A bulk donor with uniaxial chiral spin–orbit coupling, in a Zeeman field

In effective atomic units, H = ½p² + 0.2(σ_xp_x + σ_yp_y) + ½σ_zp_z − ½σ_z − 1/r, with Pauli matrices σ. Enclose E, the lowest level with J_z = L_z + σ_z/2 = 1/2, in the 3D continuum.

Bounds are rounded outwards (lower ones down, upper ones up). Gaps and percentages come from the printed numbers.

Without the attraction, H₀ has the lowest band ½p² − √((0.2p_x)² + (0.2p_y)² + (½p_z − 0.5)²). At its minimum the spin lies along the field, and the energy is E₀ = −0.5²/2 − 0.5 = −0.625.

Absorbing the coupling into a matrix gauge field costs at most (0.04 + 0.04 + 0.25)/2, so the diamagnetic inequality gives E ≥ −0.5 − 0.165 − 0.5 = −1.165. Giving 0.33p² to the attraction puts its lowest level in this sector, n = 1, at −0.5/0.66. Then the band of H₀ − 0.33p² starts at −0.5²/0.68 − 0.5 = −59/68. Together, E ≥ −1.6253. From above, the trial function e^(−λr) with nℓ, m, spin = 1s, 0, ↑ has ⟨H⟩ = 0.5λ² − λ − 0.5, and λ = 1 gives E ≤ −1.

To prove E ≥ ε, show that H − ε has no negative eigenvalue. For a share t of the kinetic energy, write H − ε = [t(p² + λ²)/2 − 1/r] + W. The bracket is diagonal in the Sturmians, which are Coulomb functions with the common exponent λ and ⟨1/r⟩ = 1, here times i^ℓ. Its entries are tλn − 1, with n = radial nodes + ℓ + 1, so only the first few are negative. If W ≥ 0, then W ≥ WP(PWP)⁻¹PW for any projector P (Aronszajn), and with P on a few Sturmians that leaves a finite matrix. For one function φ, with w = ⟨s, Wφ⟩ on each Sturmian s, the determinant changes sign, so that one negative eigenvalue is lifted, if ⟨φ, Wφ⟩ + Σw²/(tλn − 1) < 0. Sturmians left out of a table have w = 0.

Take t = 0.59, λ = 1.2 and ε = −1.26. Then the band of H₀ − 0.295p² starts at −0.5²/0.82 − 0.5 = −33/41. That is at least ε + tλ²/2 = −0.8352, so W ≥ 0. For the single Sturmian φ with nℓ, m, spin = 1s, 0, ↑,
  Wφ = [0.492/r + 0.54 + 0.2(σ_xp_x + σ_yp_y) + ½σ_zp_z − ½σ_z]φ.
The table has each operator's element between s and φ at λ = 1. By scaling, w is their sum with the weights 0.54/1.2 = 0.45, 0.2, 0.5 and −0.5/1.2 ≈ −0.41667, plus 0.492 for s = φ.
s (nℓ, m, spin) | overlap | σ_xp_x + σ_yp_y | σ_zp_z | σ_z | w | tλn − 1 | w²/(tλn − 1)
1s, 0, ↑ | 1 | 0 | 0 | 1 | 0.5253 | −0.292 | −0.9450
2s, 0, ↑ | −√2/2 | 0 | 0 | −√2/2 | −0.02357 | 0.416 | 0.0013
2p, 1, ↓ | 0 | −1 | 0 | 0 | −0.2000 | 0.416 | 0.09615
2p, 0, ↑ | 0 | 0 | √2/2 | 0 | 0.3536 | 0.416 | 0.3006
The last column and ⟨φ, Wφ⟩ = 0.5253 add up to −0.022 < 0. That lifts the bracket's only negative entry, so E ≥ −1.26.

A mixture φ = Σ c·s does better, at t = 0.48, λ = 1.3 and ε = −1.153. Then the band of H₀ − 0.24p² starts at −0.5²/1.04 − 0.5 = −77/104. That covers ε + tλ²/2 = −0.7474. With ⟨X⟩ for ⟨s, Xφ⟩ at λ = 1.3,
  w = ⟨s, Wφ⟩ = 0.676·n·c + 0.308⟨1⟩ + 0.2⟨σ_xp_x + σ_yp_y⟩ + 0.5⟨σ_zp_z⟩ − 0.5⟨σ_z⟩.
s (nℓ, m, spin) | c | ⟨1⟩ | ⟨σ_xp_x + σ_yp_y⟩ | ⟨σ_zp_z⟩ | ⟨σ_z⟩ | w | tλn − 1 | w²/(tλn − 1)
1s, 0, ↑ | 15 | 12.0824 | −1.00000 | −2.82843 | 12.0824 | 6.2060 | −0.376 | −102.43
2s, 0, ↑ | −1 | −9.6974 | 0 | 0 | −9.6974 | 0.50990 | 0.248 | 1.0484
2p, 1, ↓ | 1 | 1.53846 | −15.0000 | 0 | −1.53846 | −0.40492 | 0.248 | 0.661
2p, 0, ↑ | −4 | −6.15385 | 0 | 10.6066 | −6.15385 | 1.0768 | 0.248 | 4.6754
3s, 0, ↑ | 0 | 0.94211 | 0.57735 | 1.6330 | 0.94211 | 0.75108 | 0.872 | 0.647
3p, 1, ↓ | 0 | −0.76923 | 1.4142 | 0 | 0.76923 | −0.33870 | 0.872 | 0.132
3p, 0, ↑ | 0 | 3.0769 | 0 | −1.0000 | 3.0769 | −1.0908 | 0.872 | 1.3645
3d, 1, ↓ | 0 | 0 | 5.6569 | −1.0000 | 0 | 0.63138 | 0.872 | 0.457
3d, 0, ↑ | 0 | 0 | 0.81650 | −4.6188 | 0 | −2.1461 | 0.872 | 5.2818
Here Σ cw = 87.87 and the last column sums to −88.16. Their total is negative, so E ≥ −1.153.

Now P takes all Sturmians with n ≤ N. The upper bound is Rayleigh–Ritz's in the same shells, with its own λ, and both are checked in interval arithmetic.
N | functions | λ | t | lower | upper | gap/binding | seconds, given λ
1 | 1 | 1.2 | 0.59 | −1.25 | −1.00 | 0.49 | 0.009
2 | 4 | 1.2 | 0.53 | −1.148 | −1.121 | 0.053 | 0.009
3 | 9 | 1.2 | 0.52 | −1.13778 | −1.1353 | 0.0048 | 0.009
5 | 25 | 1.2 | 0.52 | −1.1369364 | −1.136921 | 3.0e-5 | 0.01
7 | 49 | 1.2 | 0.52 | −1.136932042 | −1.136931965 | 1.5e-7 | 0.01
The binding energy obeys 0.511931965 ≤ E₀ − E ≤ 0.511932042, and relative gaps use its lower end. The earlier lower bounds fall short of the best upper one by 5.5% (diamagnetic inequality), 95.4% (shared kinetic energy), 24% (one-function projection) and 3.1% (mixture).

Perturbation theory from −1/2 adds −0.5 at first order, and −0.165 (ℓ = 1) at second order. Its total, −1.1650, is below the best lower bound by 5.5% of the binding energy.

Keeping only the lowest angular momenta, at N = 5 and the same λ, with t searched afresh:
max ℓ | its weight in ψ at N = 7 (uncertified) | lower | upper
0 | 0.8033 | −1.25 | −0.99
1 | 0.1782 | −1.1464 | −1.124
2 | 0.0171 | −1.13759 | −1.1357
3 | 0.0014 | −1.136974 | −1.136843

The best Ritz function's moments (uncertified), with the first trial's in brackets, are ⟨1/r⟩ ≈ 1.02 (1.00), ⟨r⟩ ≈ 1.47 (1.50), ⟨σ_xp_x + σ_yp_y⟩ ≈ −0.121 (0), ⟨σ_zp_z⟩ ≈ −0.491 (0) and ⟨σ_z⟩ ≈ 0.988 (1.00).

Varying the Zeeman field:
Zeeman field | E₀ | binding at least | at most
0 | −0.125 | 0.52613 | 0.52615
0.25 | −0.375 | 0.51611 | 0.51613
0.5 | −0.625 | 0.51193 | 0.51194
1 | −1.125 | 0.50797 | 0.50800
2 | −2.125 | 0.50486 | 0.50490

The sector's lowest level of H + gσ_z is concave in g, and its slope is the mean ⟨σ_z⟩. So the chords between lower bounds at ±g and E ≤ −1.136931965 enclose that mean.
g | lower at g | lower at −g | mean ≥ | ≤
0.1 | −1.038292997 | −1.235838775 | 0.9863 | 0.9891
0.01 | −1.127054559 | −1.146812167 | 0.98774 | 0.98803
0.002 | −1.134956331 | −1.138907859 | 0.98781 | 0.98795